Delsarte–Yudin bounds for 35 particles on the sphere S² with the Gaussian core exp(−5r²)

N = 35 classical particles lie on the unit sphere in ℝ³, and r is the chord between two. The energy E sums exp(−5r²) over all 595 pairs, and E₀ is its minimum.

Bounds are rounded outwards (lower ones down, upper ones up). Gaps come from the printed bounds.

With t = x·y = 1 − r²/2, a pair has f(t) = exp(10t − 10). The zonal polynomials of S² are P₁ = t, P₂ = (3t² − 1)/2, P₃ = (5t³ − 3t)/2, P₄ = (35t⁴ − 30t² + 3)/8, P₅ = (63t⁵ − 70t³ + 15t)/8, P₆ = (231t⁶ − 315t⁴ + 105t² − 5)/16, … By the addition theorem, each structure factor S_k = 1 + (2/35) Σ_pairs P_k(t) is a sum of squares. For h = Σ c_k P_k,
E = 612.5 c₀ − 17.5 h(1) + Σ_pairs (f − h) + 17.5 Σ_(k≥1) c_k S_k,
so E₀ ≥ 612.5 c₀ − 17.5 h(1) if h ≤ f and c₁, c₂, … ≥ 0.

Where should h touch f? The uniform moments are ⟨t^j⟩ = 0, 1/3, 0, 1/5, 0, 1/7, 0, 1/9, 0, … If S₁ to S_m vanished, a particle's 34 partners would have Σ t^j = 35⟨t^j⟩ − 1 = −1, 32/3, −1, 6, −1, 4, −1, 26/9, −1, … up to j = m. Rule m, the Gauss or Radau quadrature for these sums, puts w partners at each root t of a polynomial. As f's derivatives are nonnegative, its Hermite interpolant there is an h ≤ f. Each has c_k ≥ 0, and proves E₀ ≥ 17.5 Σ w f. The last column is the rule's own 1 + Σ w P_(m+1)(t), which no real configuration can make negative. All entries are calculated from the unrounded t and w.
m | polynomial | t (w) | f(t) | lower bound | S_(m+1)
1 | 34t + 1 | −1/34 (34) | 3.383×10⁻⁵ | 0.02 | −16
2 | (t + 1)(99t − 29) | −1 (8.48), 0.293 (25.52) | 2.061×10⁻⁹, 0.0008496 | 0.3 | −17
3 | 93t² + 6t − 29 | −0.592 (16.91), 0.527 (17.09) | 1.224×10⁻⁷, 0.008834 | 2.6 | −11
4 | (t + 1)(145t² − 46t − 29) | −1 (3.74), −0.316 (17.29), 0.633 (12.96) | 2.061×10⁻⁹, 1.928×10⁻⁶, 0.02551 | 5.78 | −12
5 | 130t³ + 15t² − 72t − 3 | −0.784 (9.31), −0.041 (14.94), 0.710 (9.75) | 1.785×10⁻⁸, 3.000×10⁻⁵, 0.05514 | 9.41 | −8.4
6 | (t + 1)(161t³ − 45t² − 69t + 9) | −1 (2.08), −0.596 (10.95), 0.125 (13.01), 0.751 (7.97) | 2.061×10⁻⁹, 1.167×10⁻⁷, 0.0001582, 0.08294 | 11.59 | −8.0
7 | 133t⁴ + 28t³ − 102t² − 12t + 9 | −0.870 (5.7), −0.381 (10.72), 0.262 (10.92), 0.779 (6.66) | 7.559×10⁻⁹, 1.001×10⁻⁶, 0.0006217, 0.1100 | 12.939 | −5.4
8 | (t + 1)(189t⁴ − 28t³ − 126t² + 12t + 9) | −1 (1.27), −0.745 (7.12), −0.238 (10.09), 0.339 (9.51), 0.793 (6) | 2.061×10⁻⁹, 2.628×10⁻⁸, 4.209×10⁻⁶, 0.001345, 0.1256 | 13.428 | −3.6
9 | 126t⁵ + 63t⁴ − 112t³ − 42t² + 18t + 3 | −0.923 (3.42), −0.614 (7.16), −0.139 (9.09), 0.378 (8.6), 0.798 (5.73) | 4.457×10⁻⁹, 9.776×10⁻⁸, 1.129×10⁻⁵, 0.001996, 0.1324 | 13.565 | 0.93
At m = 10, the rule has a root outside (−1, 1). Rule 9 has S₁₁ = 9.7, S₁₂ = 0.39, S₁₃ = −3.3, S₁₄ = 1.2, S₁₅ = −0.30.

For an explicit h of degree 5, round the nodes to −0.8, −0.8, 0, 0, 0.7, 0.7 (doubled where h is tangent). Calculated unrounded and shown to 5 decimals (or to one digit where that would give 0), f's divided differences are
order 0: 2×10⁻⁸, 2×10⁻⁸, 0.00005, 0.00005, 0.04979, 0.04979
order 1: 2×10⁻⁷, 0.00006, 0.00045, 0.07106, 0.49787
order 2: 0.00007, 0.0005, 0.10087, 0.60973
order 3: 0.00053, 0.06691, 0.72695
order 4: 0.04425, 0.44003
order 5: 0.26385
h = 2×10⁻⁸ + (2×10⁻⁷)(t + 0.8) + 0.00007(t + 0.8)² + 0.00053(t + 0.8)²t + 0.04425(t + 0.8)²t² + 0.26385(t + 0.8)²t²(t − 0.7)
= 0.00005 + 0.00045t − 0.08896t² − 0.05531t³ + 0.28172t⁴ + 0.26385t⁵
= 0.02674 + 0.08035 P₁ + 0.10167 P₂ + 0.09514 P₃ + 0.06439 P₄ + 0.0335 P₅.
Here f − h = (t + 0.8)²t²(t − 0.7)² f⁽⁶⁾(ξ)/720 ≥ 0, h(1) = 0.4018 and E₀ ≥ 9.3.

Rule 9 violates S₁₃ ≥ 0. Linear programs go further, with h ≤ f proved in interval arithmetic.
degree | k > 9 held at S_k ≈ 0 | nearest shells t (w) with w ≥ 0.01, uncertified | lower bound | next S_k ≤ −0.002 (k ≤ 28) | seconds
13 | 13 | −0.07 (6.69), 0.388 (8.25), 0.799 (5.68) | 13.579 | S₁₄ = −1.6 | 0.04
14 | 12, 13, 14 | −0.006 (4.3), 0.392 (8.07), 0.799 (5.67) | 13.581 | S₁₅ = −3.0 | 0.04
15 | 13, 14, 15 | 0.214 (3.22), 0.419 (6.42), 0.8 (5.6) | 13.593 | S₁₆ = −0.58 | 0.05
16 | 12, 13, 14, 15, 16 | 0.24 (3.56), 0.426 (5.93), 0.8 (5.59) | 13.594 | S₁₇ = −1.6 | 0.06
28 | 12, 13, 14, 15, 16, 17, 26 | 0.32 (5.38), 0.462 (3.49), 0.8 (5.56) | 13.5981 | – | 0.08

The best of 1000 numerical descents has, numerically, the point group Cs, 21 kinds of site and the Delaunay coordinations 5 (×13), 6 (×21), 7 (×1), with t from −0.999 to 0.841. Its verified energy gives 13.5981 ≤ E₀ ≤ 13.6957. Relative to the upper bound, the gap is 100% at degree 1, 98% at 2, 81% at 3, 58% at 4, 31% at 5, 15% at 6, 5.5% at 7, 2.0% at 8, 0.95% at 9, 0.85% at 13, 0.84% at 14, 0.75% at 15, 0.74% at 16 and 0.71% at 28.

Of the remaining gap of 0.0976, Σ (f − h) supplies 39.9% (all shares are uncertified, and from unrounded values). Here the trial's pairs are assigned to the relaxed optimum's nearest shell in t, for the first 7 of 9:
r | partners, relaxed | partners, trial | share of gap
0.632 | 5.56 | 5.71 | 22.1%
1.037 | 3.49 | 3.09 | 1.3%
1.167 | 5.38 | 5.6 | 0.1%
1.416 | 1.38 | 2.06 | under 0.1%
1.477 | 2.82 | 2.23 | under 0.1%
1.568 | 5.20 | 5.49 | 0.2%
1.774 | 4.04 | 3.2 | 0.3%
The S_k supply 60.1%, with 21.9% from those that the next table leaves out. Forbidding P_k at degree 28 adds the last column to the relative gap. A 0 means zero within the solvers' tolerance.
k | c_k | relaxed S_k | trial S_k | share of gap | loss
1 | 0.126 | 0 | 3.4×10⁻⁶ | under 0.1% | 99%
2 | 0.168 | 0 | 0.00040 | 1.2% | 98%
7 | 0.0307 | 0 | 0.011 | 6.0% | 12%
8 | 0.0123 | 0 | 0.033 | 7.2% | 4.2%
9 | 0.00370 | 0 | 0.23 | 15.4% | 0.85%
10 | 0 | 2.3 | 3.5 | 0% | 0
11 | 0 | 7.0 | 4.1 | 0% | 0
12 | 1.70×10⁻⁵ | 0 | 0.68 | 0.2% | under 10⁻⁵%
13 | 0.000863 | 0 | 0.53 | 8.2% | 0.11%

No slack term can exceed the gap, so a ground state has every r ≥ 0.19 (by interval bounds on the last f − h; the trial's least is 0.564) and S₁ ≤ 0.0976/(17.5c₁) ≤ 0.045, or |Σx| ≤ 1.3.